Slowest relaxation of a stirred mixture of 4 species

N particles react by
2A ⇌ B + C, k = 2 forward, 2 back
A + B ⇌ 2B, k = 1 forward, 1 back
A + B ⇌ 2C, k = 1 forward, 1 back
A + D ⇌ 2B, k = 1 forward, 2 back
B + C ⇌ B + D, k = 2 forward, 1 back
B + D ⇌ 2D, k = 2 forward, 1 back
2C ⇌ C + D, k = 4 forward, 2 back
at rates k·nn′/N, or k·n(n − 1)/N for like reactants. Bound the master equation's least nonzero decay rate Δ, over all compositions, as N → ∞.

All bounds are rounded outwards (lower ones down, upper ones up). The percentage width comes from the printed bounds.

Write dp/dt = −Hp/N. Detailed balance holds at A:B:C:D = 1:1:1:2, so H is similar to a sum of positive terms hᵢⱼ, one for each pair of particles. Two particles: H = [[4,−2,0,0], [−4,4,−1,0], [0,−2,3,−2], [0,0,−2,2]] on AA,BC,BD,DD; H = [[2,0,−2,−2,0], [0,1,−4,0,0], [−1,−1,6,0,0], [−1,0,0,10,−2], [0,0,0,−8,2]] on AB,AD,BB,CC,CD; and H = 0 on any other pair. So a pair term has norm at most 11.838.

Upper bounds. The fractions obey a′ = −4a² − 2ab − ad + 3b² + 4bc + c², b′ = 2a² + 2ad − 5b² − 2bc − 2bd + c² + d², c′ = 2a² + 2ab − 4bc + bd − 6c² + 2cd, d′ = −ad + 2b² + 2bc + bd + 4c² − 2cd − d². Near an equilibrium, linear observables are eigenfunctions up to an error of order 1/√N, so each nonzero eigenvalue x of the linearized dynamics is at least Δ. Its matrix is minus the Jacobian. For example, by composition A:B:C:D,
1:1:1:2 has [[12,−8,−6,1], [−8,16,0,−4], [−6,0,12,−3], [2,−8,−6,6]]/5, x(25x³ − 230x² + 616x − 480) = 0, so Δ ≤ 1.3984.

Lower bounds. H² sums products of pair terms that coincide (≥ 0), share one particle (T) or are disjoint (R ≥ 0). If T + tR ≥ κH for n particles and some fixed t, averaging over the n-subsets of N particles gives T + tR(n − 3)/(N − 3) ≥ κH(N − 2)/(n − 2). For large N the left side is at most H², so Δ ≥ κ/(n − 2).

Lower bounds on Δ as n grows. Knabe's version uses only the n-particle gap ε and the pair term's norm, and the other columns are κ/(n − 2):
n | largest matrix | gap ε of H ≥ | Knabe (ε − 11.838)/(n − 2) | t = 0 | t = 1 | t = 100 | seconds
3 | 20 | 0.6493 | none | fails (≈ −3.2) | fails (≈ −3.2) | fails (≈ −3.2) | 0.03
4 | 35 | 2.24 | none | fails (≈ −1.5) | fails (≈ −0.70) | 1.18 | 0.03
5 | 56 | 4.038 | none | fails (≈ −0.72) | 0.0730 | 1.356 | 0.04
7 | 120 | 6.988 | none | fails (≈ −0.027) | 0.584 | 1.381 | 0.07
10 | 286 | 11.34 | none | 0.412 | 0.890 | 1.3892 | 0.4

So 1.3892 ≤ Δ ≤ 1.3984, a width of 0.66% of the upper bound. A worst state (uncertified) at n = 10, t = 100 has mean composition 22:18:19:41%, against 20:20:20:40% for the best equilibrium above.